A lower bound from overlapping impurity models for chrysene in the Hubbard model

The molecule is C₁₈H₁₂, with the SMILES c1ccc2c(c1)ccc1c3ccccc3ccc21. Its 18 carbons, numbered in that order, have one π orbital each, and the 21 bonds are 1–2–3–4–5–6, 7–8–…–18, 1–6, 4–18, 5–7, 9–18 and 10–15. The Hamiltonian is H = −t Σ hᵢⱼ + U Σ nᵢ↑nᵢ↓, where hᵢⱼ = Σσ (c†ᵢσ cⱼσ + h.c.) hops along a bond. Here t = 1 and U = 1, so energies are in units of t.

We bound E₀, the lowest energy of this finite lattice model with 18 π electrons, by writing H as small impurity models plus free electrons.

Bounds are rounded outwards (lower ones down, upper ones up). Gaps and their percentages come from the printed numbers.

The Hückel levels are ±2.499, ±2.167, ±1.701, ±1.540, ±1.286, ±1.216, ±0.875, ±0.792 and ±0.520, so 18 free electrons close a shell below a gap of 1.040. The best determinant found gives −20.692 and a matrix-product state of bond dimension 320 gives E₀ ≤ −20.977. The difference, 0.285, serves as the correlation energy.

Let P be the spin-summed density matrix of free electrons at a temperature τ. For τ = 0.3, the best of seven tried for single atoms, the chemical potential is 0.00 and the occupations, each rounded from its full value, are over 1.99 (×2), 1.99 (×2), 1.97 (×2), 1.90, 1.87, 1.70, 0.30, 0.13, 0.10, 0.03 (×2), 0.01 (×2) and under 0.01 (×2). In P, atom i is tied to just one other orbital, its bath fᵢ ∝ Σ Pᵢⱼcⱼ over j ≠ i. Since n↑n↓ = 0.5(n − 1)² + 0.5(n − 1), we take from H, for each atom, the two-orbital piece 0.5(nᵢ − 1)² − vΣσ(c†ᵢσfᵢσ + h.c.), with fᵢ normalized. What remains has no interaction, and the lowest energies of all the parts add up to a lower bound, although the fᵢ overlap. A piece's lowest energy is 0.25 − √(0.0625 + 4v²). Below, fᵢ is row i of 100P, rounded and without its smallest entries, for the first of the equivalent atoms; v is tuned; and the slack is the piece's mean in the symmetry-averaged trial state less its bound.

atoms | fᵢ ∝ | v | energy ≥ | slack
1, 13 | 67c₆ + 61c₂ − 23c₄ − 11c₇ + 8c₉ + 6c₁₇ − 3c₁₅ | 0.45 | −0.6841 | 0.016
2, 12 | 66c₃ + 61c₁ − 22c₅ + 10c₈ − 9c₁₈ + 4c₁₆ | 0.37 | −0.5311 | 0.021
3, 11 | 66c₂ + 57c₄ − 27c₆ − 11c₁₇ − 8c₉ + 5c₁₅ | 0.37 | −0.5311 | 0.021
4, 10 | 57c₃ + 51c₅ + 47c₁₈ − 23c₁ − 20c₈ − 10c₁₆ + 4c₁₄ | 0.45 | −0.6841 | 0.019
5, 15 | 55c₆ + 53c₇ + 51c₄ − 22c₂ − 17c₉ − 7c₁₇ + 5c₁₁ + 5c₁₅ − 3c₁₃ | 0.56 | −0.8976 | 0.015
6, 14 | 67c₁ + 55c₅ − 27c₃ − 13c₈ + 4c₁₀ | 0.34 | −0.4745 | 0.024
7, 16 | 68c₈ + 53c₅ − 20c₁₈ − 11c₁ − 10c₁₀ + 10c₁₆ + 4c₁₂ | 0.29 | −0.3816 | 0.030
8, 17 | 68c₇ + 55c₉ − 20c₄ − 13c₆ − 11c₁₁ + 10c₂ − 7c₁₅ + 6c₁₃ − 3c₁₇ | 0.36 | −0.5122 | 0.021
9, 18 | 55c₈ + 52c₁₈ + 47c₁₀ − 20c₁₆ − 17c₅ − 9c₁₂ + 8c₁ − 8c₃ | 0.4 | −0.5882 | 0.025

The 18 pieces add up to at least −10.569. H's one-body matrix less theirs has eigenvalues e = ±1.614, ±1.271, ±0.864, ±0.763, ±0.476, ±0.326, ±0.139, ±0.004 and ±0.00009, and the remainder is Σ e(n − 1) over those orbitals. With 18 electrons Σ e(n − 1) is at least −10.915, so E₀ ≥ −10.915 − 10.569 = −21.484. The 18 pieces' slacks add up to 0.384, which is 76% of the 0.507 between this and the upper bound. The pieces take so much hopping that the gap at the Fermi level shrinks from 1.040 to almost nothing in the remainder.

With P unrounded, τ sets how far the baths reach. A piece can also be a bond with its baths (orthogonalized to it and each other), any one-body terms and tuned shares of U. Each bound is found and verified in about 0.3 s for atoms and 2.3 s for bonds, and gaps are shares of the correlation energy.

τ | neighbours' share of Σ Pᵢⱼ², i ≠ j | E₀ ≥ from 18 atoms | gap | E₀ ≥ from 21 bonds | gap
0.1 | 86% | −21.576 | 210% | −21.201 | 79%
0.2 | 87% | −21.516 | 189% | −21.179 | 71%
0.3 | 90% | −21.475 | 175% | −21.172 | 68%
0.5 | 95% | −21.582 | 212% | −21.209 | 81%
0.7 | 97% | −21.816 | 294% | −21.266 | 101%
1 | 99% | −22.057 | 379% | −21.337 | 126%
2 | 99.9% | −22.325 | 473% | −21.418 | 155%

Without baths, the bounds and gaps are −25.193 (1479%) for atoms, −24.050 (1078%) for bonds, −22.692 (602%) for triples and −21.712 (258%) for connected sets of four. At best, −21.172 ≤ E₀ ≤ −20.977. At other U, the best of those temperatures give:

U | best determinant | E₀ ≤ | τ | E₀ ≥ from atoms | gap | τ | E₀ ≥ from bonds | gap
0.5 | −22.942 | −23.013 | 0.2 | −23.162 | 210% | 0.1 | −23.069 | 79%
2 | −16.192 | −17.342 | 0.5 | −18.723 | 120% | 0.7 | −17.858 | 45%
4 | −9.690 | −11.882 | 1 | −14.602 | 124% | 1 | −12.832 | 43%
8 | −5.137 | −6.656 | 2 | −9.478 | 186% | 2 | −7.558 | 59%